Choosing N-representability conditions beyond P, Q and G: 7 electrons in 7 orbitals of H₃C···CH₃···C≡CH with C1 3.70 Å from C5 and 1.56 Å from C9

The reacting complex H₃C···CH₃···C≡CH, with C1 3.70 Å from C5 and 1.56 Å from C9, in a straight line. Its heavy atoms lie along y. Bond lengths in Å: C9–C10 1.19. We keep 7 electrons in 7 atom-centred combinations of ROHF/6-31G orbitals of the doublet, and freeze the other 24. They are 1 = sp(C1→C9), 2 = sp(C9→C1), 3 = px(C9), 4 = px(C10), 5 = pz(C9), 6 = pz(C10), 7 = sp(C5).

H = Σ h_pq E_pq + ½ Σ (pq|rs)(E_pq E_rs − δ_qr E_ps), where E_pq = a_p†a_q + b_p†b_q, and a and b annihilate up and down electrons. Our bounds are for this finite model, defined by these rounded integrals, with h_pq = h_qp, (pq|rs) = (qp|rs) = (rs|pq) and all others zero. All energies are in millihartree.
h11 = −2128, h22 = −2856, h33 = −2621, h44 = −2164, h55 = −2621, h66 = −2164, h77 = −1073, h12 = −423, h17 = 5, h27 = −6, h34 = −147, h56 = −147
(11|11) = 773, (11|22) = 484, (11|33) = 364, (11|44) = 206, (11|55) = 364, (11|66) = 206, (11|77) = 151, (22|22) = 822, (22|33) = 632, (22|44) = 310, (22|55) = 632, (22|66) = 310, (22|77) = 116, (33|33) = 642, (33|44) = 353, (33|55) = 574, (33|66) = 343, (33|77) = 108, (44|44) = 623, (44|55) = 343, (44|66) = 558, (44|77) = 86, (55|55) = 642, (55|66) = 353, (55|77) = 108, (66|66) = 623, (66|77) = 86, (77|77) = 587
(12|12) = 12, (13|13) = 2, (14|14) = 1, (15|15) = 2, (16|16) = 1, (23|23) = 85, (24|24) = 3, (25|25) = 85, (26|26) = 3, (34|34) = 6, (35|35) = 34, (36|36) = 1, (45|45) = 1, (46|46) = 33, (56|56) = 6
(11|12) = −1, (11|17) = 8, (11|34) = −11, (11|56) = −11, (22|12) = 11, (22|17) = 4, (22|27) = −1, (22|34) = −22, (22|56) = −22, (33|17) = 3, (33|27) = −1, (33|34) = −11, (33|56) = −10, (44|17) = 1, (44|34) = −10, (44|56) = −10, (55|17) = 3, (55|27) = −1, (55|34) = −10, (55|56) = −11, (66|17) = 1, (66|34) = −10, (66|56) = −10, (77|12) = −4, (77|17) = 1, (77|27) = −2, (77|34) = −1, (77|56) = −1
(13|23) = 3, (14|23) = 2, (15|25) = 3, (16|25) = 2, (23|24) = −10, (25|26) = −10, (34|56) = 4, (35|46) = 5, (36|45) = 1

How cheaply can we bound the energy E of the lowest doublet to within 3? The variational 2-RDM (two-electron reduced density matrix) lower bound, or bootstrap, is a semidefinite program. Its unknowns are the one- and two-body moments (expectation values), and it minimizes ⟨H⟩ under conditions that the true state meets. The moments that it finds, the minimizer, need not be those of any state. They can be taken real, and averaged over spin rotations and the changes of orbitals' signs that leave H unchanged. For an open shell, averaging over rotations makes the program smaller but the bound weaker. We start with the sum rules ⟨N⟩ = 7, ⟨E_pq N⟩ = 7⟨E_pq⟩ and ⟨S²⟩ = ¾, and with ⟨O†O⟩ ≥ 0 for every O that removes two electrons (the P condition), adds two (Q) or moves one (G). At each step we try further conditions, going on to larger ones, up to a limit, if none gains much. We shortlist them by their results, and from that list keep the cheapest that meets the target, or else the cheapest that gains at least two thirds as much as the best.

For orbital 1, say, α1 = a1†a1, β1 = b1†b1, α1′ = 1 − α1, n1 = E11, q1 = n1 − 1, S1 is its spin, and s1 projects on single occupation. A configuration lists the number of electrons in each orbital. The upper bound comes from a truncated configuration-interaction (CI) trial state, here CI with a fixed number of electrons in each group of orbitals (2 in {1,2}, 2 in {3,4}, 2 in {5,6}, 1 in {7}), at −10367.28. Its main configurations, with their weights rounded down, are 1111111 23.9%, 0211111 9.7%, 1102111 6.9%, 1111021 6.9%, 2011111 6.9%, 1111201 5.8%. We build several such states with the help of full CI, which is affordable here, and pick one with a small error. Full CI also guides the search, by showing how much is left to gain. Numbers are computed in floating point unless they are called proved. Proved bounds are rounded outwards. Unproved energies and gains can be off by 1 in their last digit, as we round them so that they add up. Working uses the printed numbers, an expectation value given without working uses the unrounded moments, and a 0 may be a small number rounded.

Step 1. P, Q and G give −10376.05, which leaves a gap of 8.77. We show a few of the moments, rounded, in units of 10⁻⁴. We mostly pick ones that differ a lot from the trial state's, or that a test below depends on.
moment | meaning | trial state | minimizer
s6 | pz(C10) singly occupied | 6242 | 6281
S1·S2 | spin correlation of sp(C1→C9) and sp(C9→C1) | −4364 | −4470
S1·S7 | spin correlation of sp(C1→C9) and sp(C5) | 0 | −162
S2·S5 | spin correlation of sp(C9→C1) and pz(C9) | 203 | 267
S5·S7 | spin correlation of pz(C9) and sp(C5) | 0 | 49
E71 | an electron from sp(C1→C9) to sp(C5) | 0 | −264
E52E62 | electrons from sp(C9→C1) to pz(C9) and from sp(C9→C1) to pz(C10) | 0 | 224
Against the trial state, the minimizer changes the terms of H that move no electrons by −13.0. Among the others, it saves most on moving an electron from sp(C1→C9) to sp(C5) (−1.2), then a pair from sp(C9→C1) to px(C9) (−0.9), then a pair from sp(C9→C1) to pz(C9) (−0.9).

To find the numbered tests, we scan thousands of simple inequalities at the minimizer, and pick a few that it breaks, favouring short ones with a large estimated gain. For contrast, we sometimes add one that it meets.

Erdahl's T1 condition is ⟨O†O + OO†⟩ ≥ 0 for any sum O of products of three annihilators. The three-body terms cancel.
(1) This tests the amplitude for moving two electrons from sp(C9→C1) to pz(C9) and pz(C10) with the T1 operators u = a5a6b6 and v = a2b2a6, writing (u,v) for ⟨u†v + vu†⟩.
(u,u) = ⟨α5α6β6 + α5′α6′β6′⟩ = ⟨½ − ½ s6 + ½ q5q6⟩ = 5000 − ½(6281) + ½(−3719) = 0
(v,v) = ⟨α2β2α6 + α2′β2′α6′⟩ = ⟨½ − ½ s2 + ½ q2q6⟩ = 5000 − ½(5967) + ½(203) = 2118
(u,v) = ⟨−a5†b6†b2a2⟩ = ⟨−½ E52E62⟩ = −½(224) = −112
For O = 20u + v, (O,O) = 400(0) + 2118 + 40(−112) = −2362, which is impossible. The trial state gives 2165.

T2 is like T1, but for products of a creator followed by two annihilators.
(2) This tests the amplitude for moving two electrons from sp(C9→C1) and pz(C9) to sp(C1→C9) and pz(C10) with the T2 operators u = E52a1, v = E51a2 and w = E62a2.
(u,u) = ⟨½ + ½ q1q2 − ½ q1q5 − ½ q2q5 − 2 S2·S5⟩ = 2455
(v,v) = ⟨½ + ½ q1q2 − ½ q1q5 − ½ q2q5 − 2 S1·S5⟩ = 3525
(w,w) = ⟨½ − ½ s2 − ½ q2q6⟩ = 1915
(u,v) = ⟨−¼ − ¼ q1q2 + ¼ q1q5 + ¼ q2q5 − S1·S2 + S1·S5 + S2·S5⟩ = 2975
(u,w) = ⟨−½ E12E65 − ½ E62E15⟩ = −2052
(v,w) = ⟨½ E62E15⟩ = −2338
For O = 11u − 7v + 3w, (O,O) = 121(2455) + 49(3525) + 9(1915) − 154(2975) + 66(−2052) − 42(−2338) = −8371, which is impossible. The trial state gives 3588. Mixing in 8371/11959 ≈ 70% of the trial state would repair it, so alone it can close at most that much of the gap.

(3) The spin of sp(C1→C9) can couple to sp(C9→C1) only while that holds one electron, and S1·S2 is −¾ in a singlet and ¼ in a triplet. So S1·S2 ≥ −¾ s2.
⟨¾ s2 + S1·S2⟩ = ¾(5967) + (−4470) = 5.25, so it holds. The trial state gives 31.

(4) An odd number of electrons in sp(C5) leaves a net spin. With Y = q7 and T = 2 S1 + 2 S2 + S7, Y + 2Tz is odd, so its square is at least 1, and averaging over rotations gives 3Y² + 4T² ≥ 3.
⟨Y²⟩ = ⟨1 − s7⟩ = 10000 − 9991 = 9
⟨T²⟩ = ⟨3 s1 + 3 s2 + ¾ s7 + 8 S1·S2 + 4 S1·S7 + 4 S2·S7⟩ = 3(5974) + 3(5967) + ¾(9991) + 8(−4470) + 4(−162) + 4(−8) ≈ 6876
⟨3Y² + 4T² − 3⟩ = 3(9) + 4(6876) − 30000 = −2469, which is impossible. The trial state gives 988.

Braces limit O to some orbitals. Three sets in braces give the orbitals for each of O's three factors. Doublet or quartet limits O to that spin. We can ask that a few orbitals have a positive reduced density matrix, with only the electron numbers and spins that the other orbitals can complete. Its higher moments are new unknowns, shared with any other condition on those orbitals.
A condition's cost is its number of Lagrange multipliers: one for an equation or inequality, and r(r + 1)/2 for each spin block with r rows, which makes 3724 for P, Q and G. Its least eigenvalue is that of its matrix at the current minimizer, in the moments' units, with a row for each distinct product of operators. Its gain is the rise in the bound when we add it and solve again. A density matrix has a row for each allowed state. Higher moments are chosen to make the least eigenvalue as large as possible, even where kept conditions share them.
To search for good orbitals for a type of condition, we estimate the gains of many choices, solve with up to three of the most promising, and list the best. Other candidates may just take the orbitals of a numbered test. In all we solve with 19 conditions, and list 11.
condition | cost | least eigenvalue | gain
(2) alone | 1 | – | 0.11
(1) with any coefficients | 3 | −5.9 | 0.05
(2) with any coefficients | 6 | −48 | 0.11
density matrix of {1,2} | 15 | −0.06 | 0.00
T2 on {1,2} | 39 | 2.3 | 0.00
T1 on {1,2}{2,3}{1,2,4} | 101 | −37 | 0.75
density matrix of {1,2,7} | 105 | −6.9 | 0.08
(4) for every choice of orbitals | 105 | – | 0.02
quartet T2 on {1,2,3,5} | 300 | −17 | 0.77
density matrices of {1,2,3}, {1,2,4} and {1,2,5} | 315 | −2.3 | 1.55
T2 on {2,3,4}†{1,2}{1,2,3} | 345 | −32 | 0.98
We keep the density matrices of {1,2,3}, {1,2,4} and {1,2,5}, and the gap falls to 7.22.

Step 2.
moment | meaning | trial state | minimizer
S1·S7 | spin correlation of sp(C1→C9) and sp(C5) | 0 | −192
S3·S7 | spin correlation of px(C9) and sp(C5) | 0 | 335
E71 | an electron from sp(C1→C9) to sp(C5) | 0 | −385
E43q7 | an electron from px(C9) to px(C10), times excess electrons in sp(C5) | 0 | −61
E63E54 | electrons from px(C9) to pz(C10) and from px(C10) to pz(C9) | 0 | 293

(5) This tests the amplitude for moving an electron from px(C9) to px(C10) with the T2 operators u = E37a7 and v = E47a7.
(u,u) = ⟨½ − ½ s7 − ½ q3q7⟩ = 5000 − ½(9978) − ½(5) = 8.5
(v,v) = ⟨½ − ½ s7 − ½ q4q7⟩ = 5000 − ½(9978) − ½(−3) = 12.5
(u,v) = ⟨−½ E43q7⟩ = −½(−61) = 30.5
For O = u − v, (O,O) = 8.5 + 12.5 − 2(30.5) = −40, which is impossible. The trial state gives 0.

(6) An odd number of electrons in px(C9), px(C10) and sp(C5) leaves a net spin. With Y = q3 + q4 − q7 and T = S3 + S4 − S7, Y + 2Tz is odd, so 3Y² + 4T² ≥ 3.
⟨Y²⟩ = ⟨3 − s3 − s4 − s7 + 2 q3q4 − 2 q3q7 − 2 q4q7⟩ = 30000 − 6285 − 6286 − 9978 + 2(−3713) − 2(5) − 2(−3) = 21
⟨T²⟩ = ⟨¾ s3 + ¾ s4 + ¾ s7 + 2 S3·S4 − 2 S3·S7 − 2 S4·S7⟩ = ¾(6285) + ¾(6286) + ¾(9978) + 2(−4675) − 2(335) − 2(−84) ≈ 7060
⟨3Y² + 4T² − 3⟩ = 3(21) + 4(7060) − 30000 = −1697, which is impossible. The trial state gives 331. So alone it can close at most 1697/2028 ≈ 84% of the gap.

(7) This tests the amplitude for moving two electrons from px(C9) and px(C10) to pz(C9) and pz(C10) with the T1 operators u = a1a3a4 and v = a1a5a6.
(u,u) = ⟨α1α3α4 + α1′α3′α4′⟩ = ⟨¼ + ¼ q1q3 + ¼ q1q4 + ¼ q3q4 + ⅓ S1·S3 + ⅓ S1·S4 + ⅓ S3·S4⟩ = 2500 + ¼(190) + ¼(−191) + ¼(−3713) + ⅓(−265) + ⅓(245) + ⅓(−4675) = 6.5
(v,v) = ⟨α1α5α6 + α1′α5′α6′⟩ = ⟨¼ + ¼ q1q5 + ¼ q1q6 + ¼ q5q6 + ⅓ S1·S5 + ⅓ S1·S6 + ⅓ S5·S6⟩ = 2500 + ¼(188) + ¼(−188) + ¼(−3715) + ⅓(−288) + ⅓(272) + ⅓(−4673) = 8.25
(u,v) = ⟨a5†a6†a4a3⟩ = ⟨⅙ E53E64 − ⅙ E63E54⟩ = ⅙(222) − ⅙(293) ≈ −11.8
For O = u + v, (O,O) = 6.5 + 8.25 + 2(−11.8) = −8.85, which is impossible. The trial state gives 17.3.

We solve with 29 conditions, and list 12. From a long list like this one we also drop some at random, but never the best of all.
condition | cost | least eigenvalue | gain
(6) alone | 1 | – | 0.01
(7) with any coefficients | 3 | −4.8 | 0.12
T1 on {1}{3,5}{4,6} | 46 | −4.8 | 0.12
(5) for every choice of orbitals | 105 | – | 0.10
density matrix of {3,4,7} | 105 | −15 | 0.06
T1 on {3,4,5,6} | 220 | −30 | 0.61
T1 on {1,2,5,6} | 220 | −52 | 0.57
quartet T2 on {1,2,3,4} | 300 | −30 | 0.37
T1 on {1,4}{2,4,6}{1,3,4,5,6} | 846 | −47 | 0.71
T1 on {1,2,3,4,7} | 875 | −165 | 0.85
density matrix of {1,2,3,5} | 943 | −0.20 | 1.12
T2 on {1,2,5,6}†{1,2,5}{1,2,6} | 1896 | −48 | 0.81
We keep T1 on {1,2,3,4,7}, and the gap falls to 6.37.

Step 3.
moment | meaning | trial state | minimizer
q5q7 | excess electrons in pz(C9) times excess electrons in sp(C5) | 0 | 9
S3·S7 | spin correlation of px(C9) and sp(C5) | 0 | 103
S4·S7 | spin correlation of px(C10) and sp(C5) | 0 | −98
E71 | an electron from sp(C1→C9) to sp(C5) | 0 | −320
E65q7 | an electron from pz(C9) to pz(C10), times excess electrons in sp(C5) | 0 | −80

(8) This tests the amplitude for moving an electron from pz(C9) to pz(C10) with the T2 operators u = E57a7 and v = E67a7.
(u,u) = ⟨½ − ½ s7 − ½ q5q7⟩ = 5000 − ½(9981) − ½(9) = 5
(v,v) = ⟨½ − ½ s7 − ½ q6q7⟩ = 5000 − ½(9981) − ½(−1) = 10
(u,v) = ⟨−½ E65q7⟩ = −½(−80) = 40
For O = u − v, (O,O) = 5 + 10 − 2(40) = −65, which is impossible. The trial state gives 0.

We solve with 9 conditions, and list 4.
condition | cost | least eigenvalue | gain
density matrix of {5,6,7} | 105 | −2.2 | 0.12
T1 on {1,2,5,6,7} | 875 | −72 | 0.89
quartet T2 on {1,2,4,5,6} | 1275 | −42 | 0.49
T1 on {1,2,5}{1,2,4,6}{1,3,5,6} | 1675 | −69 | 0.96
We keep T1 on {1,2,5,6,7}, and the gap falls to 5.48.

Step 4.
moment | meaning | trial state | minimizer
S1·S7 | spin correlation of sp(C1→C9) and sp(C5) | 0 | −26
S3·S6 | spin correlation of px(C9) and pz(C10) | −298 | −358
S4·S5 | spin correlation of px(C10) and pz(C9) | −298 | −358
E71 | an electron from sp(C1→C9) to sp(C5) | 0 | −275
E52² | a pair from sp(C9→C1) to pz(C9) | 0 | −105
Against the trial state, the minimizer changes the terms of H that move no electrons by −7.3. Among the others, it saves most on moving an electron from sp(C1→C9) to sp(C5) (−1.2), then a pair from sp(C9→C1) to pz(C9) (−0.9), then a pair from sp(C9→C1) to px(C9) (−0.9).

T2′ extends T2 by letting each of its two squares add its own single annihilators, on any of the same orbitals, to O.
We solve with 16 conditions, and list 7.
condition | cost | least eigenvalue | gain
density matrix of {2,3,4,5} | 943 | −0.20 | 0.84
T1 on {1,2,5}{1,2,4,6}{1,3,5,6} | 1675 | −6.3 | 0.24
T2 on {3,4,5,6,7}†{3,5}{3,4,6} | 1865 | −9.9 | 0.12
T1 on {1,4,6}{1,2,3,5,6}{2,3,4,5,6} | 2143 | −11 | 0.81
T1 on {1,3,4,6}{1,4,5,6}{2,3,4,5,6} | 2226 | −11 | 0.87
T1 on {1,2,3,4,5,6} | 2695 | −12 | 1.02
T2′ on {1,2,3,4,5}†{1,4,5}{3,4,6} | 5573 | −21 | 0.81
We keep the density matrix of {2,3,4,5}, and the gap falls to 4.64.

Step 5.
moment | meaning | trial state | minimizer
q4q6 | excess electrons in px(C10) times excess electrons in pz(C10) | −991 | −1062
S3·S7 | spin correlation of px(C9) and sp(C5) | 0 | 50
S4·S7 | spin correlation of px(C10) and sp(C5) | 0 | −40
E71 | an electron from sp(C1→C9) to sp(C5) | 0 | −292
E51E62 | electrons from sp(C1→C9) to pz(C9) and from sp(C9→C1) to pz(C10) | 0 | 186

(9) This tests the amplitude for moving two electrons from px(C9) and pz(C9) to px(C10) and pz(C10) with the T1 operators u = b4a5a6, v = a1a2b4, w = a3a5b5 and x = a4b5a6.
(u,u) = ⟨β4α5α6 + β4′α5′α6′⟩ = ⟨¼ + ¼ q4q5 + ¼ q4q6 + ¼ q5q6 − ⅓ S4·S5 − ⅓ S4·S6 + ⅓ S5·S6⟩ = 17
(v,v) = ⟨α1α2β4 + α1′α2′β4′⟩ = ⟨¼ + ¼ q1q2 + ¼ q1q4 + ¼ q2q4 + ⅓ S1·S2 − ⅓ S1·S4 − ⅓ S2·S4⟩ = 22
(w,w) = ⟨α3α5β5 + α3′α5′β5′⟩ = ⟨½ − ½ s5 + ½ q3q5⟩ = 1340
(x,x) = ⟨α4β5α6 + α4′β5′α6′⟩ = ⟨¼ + ¼ q4q5 + ¼ q4q6 + ¼ q5q6 − ⅓ S4·S5 + ⅓ S4·S6 − ⅓ S5·S6⟩ = 3337
(u,v) = ⟨a5†a6†a2a1⟩ = ⟨⅙ E51E62 − ⅙ E61E52⟩ = 7
(u,w) = ⟨−a6†b4†b5a3⟩ = ⟨−⅙ E43E65 − ⅓ E63E45⟩ = 70
(u,x) = ⟨−a4†b5†b4a5⟩ = ⟨⅔ S4·S5⟩ = −225
(v,w) = 0
(v,x) = 0
(w,x) = ⟨−a4†a6†a5a3⟩ = ⟨−⅙ E43E65 + ⅙ E63E45⟩ = −1832
For O = 7u − 2v + w + x, (O,O) = 49(17) + 4(22) + 1340 + 3337 − 28(7) + 14(70) + 14(−225) − 4(0) − 4(0) + 2(−1832) = −432, which is impossible. The trial state gives 283. So alone it can close at most 432/715 ≈ 60% of the gap.

We solve with 8 conditions, and list 5.
condition | cost | least eigenvalue | gain
(9) alone | 1 | – | 0.07
density matrix of {2,3,5,6} | 943 | −0.38 | 0.84
T2 on {3,4,5,6} | 2380 | −28 | 0.21
T1 on {1,2,3,4,5,6} | 2695 | −20 | 0.68
all of T1 | 6958 | −20 | 0.94
We keep the density matrix of {2,3,5,6}, and the gap falls to 3.80.

Step 6.
moment | meaning | trial state | minimizer
S1·S7 | spin correlation of sp(C1→C9) and sp(C5) | 0 | −26
S3·S7 | spin correlation of px(C9) and sp(C5) | 0 | 23
S5·S7 | spin correlation of pz(C9) and sp(C5) | 0 | 21
E32² | a pair from sp(C9→C1) to px(C9) | 0 | −151
E52² | a pair from sp(C9→C1) to pz(C9) | 0 | −151

We solve with 12 conditions, and list 7.
condition | cost | least eigenvalue | gain
density matrices of {1,2,6}, {1,2,7}, {1,3,4} and {3,4,7} | 420 | −0.40 | 0.05
T1 on {1,3,4,5,6} | 875 | −13 | 0.13
T2 on {3,4,5,6} | 2380 | −21 | 0.10
quartet T2 on {1,2,3,4,5,6} | 4095 | −14 | 0.51
all of T1 | 6958 | −16 | 0.77
quartet T2 | 10878 | −15 | 0.67
T2′ on {2,3,4,6}†{1,3,4,5,6}{1,2,3,4,5,6} | 13458 | −20 | 0.71
We keep all of T1, and the gap falls to 3.03.

Step 7.
moment | meaning | trial state | minimizer
S1·S7 | spin correlation of sp(C1→C9) and sp(C5) | 0 | −18
S3·S7 | spin correlation of px(C9) and sp(C5) | 0 | 15
S5·S7 | spin correlation of pz(C9) and sp(C5) | 0 | 14
E71 | an electron from sp(C1→C9) to sp(C5) | 0 | −273
E32² | a pair from sp(C9→C1) to px(C9) | 0 | −116
Against the trial state, the minimizer changes the terms of H that move no electrons by −1.1. Among the others, it saves most on moving an electron from sp(C1→C9) to sp(C5) (−1.2), then a pair from sp(C9→C1) to px(C9) (−1.0), then a pair from sp(C9→C1) to pz(C9) (−1.0).

We solve with 6 conditions, and list 3.
condition | cost | least eigenvalue | gain
density matrices of {1,2,6}, {1,2,7}, {1,3,4} and {1,3,5} | 420 | −0.09 | 0.00
density matrix of {1,2,3,5} | 943 | −0.10 | 0.30
T2 on {1,3,4,7} | 2380 | −1.1 | 0.00
We keep the density matrix of {1,2,3,5}, and the gap falls to 2.73.

These seven additions cost 11852, and meet the target. Leaving out each addition in turn would lose 0.00, 0.00, 0.00, 0.75, 0.75, 0.38 and 0.30. So T1 on {1,2,3,4,7}, the costliest that the target can spare, could now be dropped, which would save 875 and leave a gap of 2.73. For comparison, P, Q and G would leave 4.22 with all of T1 at a cost of 6958, or 2.63 with all of T2′ at a cost of 74781.

For the member of the multiplet with Sz = S, which S₊ annihilates, instead of the average over rotations, P, Q and G alone would cost 10675 and leave an energy gap of 8.65.

For the conditions that we kept, the Lagrange multipliers write H as a constant plus terms with nonnegative expectation values (a sum-of-squares certificate, too long to print). Rounding them and the trial state, checking in exact arithmetic and rounding the result outwards proves −10370.01 ≤ E ≤ −10367.28.
Evaluating the certificate in the trial state shows where the remaining gap is, rounded so as to add up: 0.12 in P, 0.38 in Q, 0.17 in G, 0.29 in the density matrix of {2,3,4,5}, 0.29 in the density matrix of {2,3,5,6}, 1.35 in all of T1 and 0.13 in the density matrix of {1,2,3,5}. The other conditions have under 0.01 each. Full CI gives −10369.27, so 1.99 of the gap is the trial state's own error.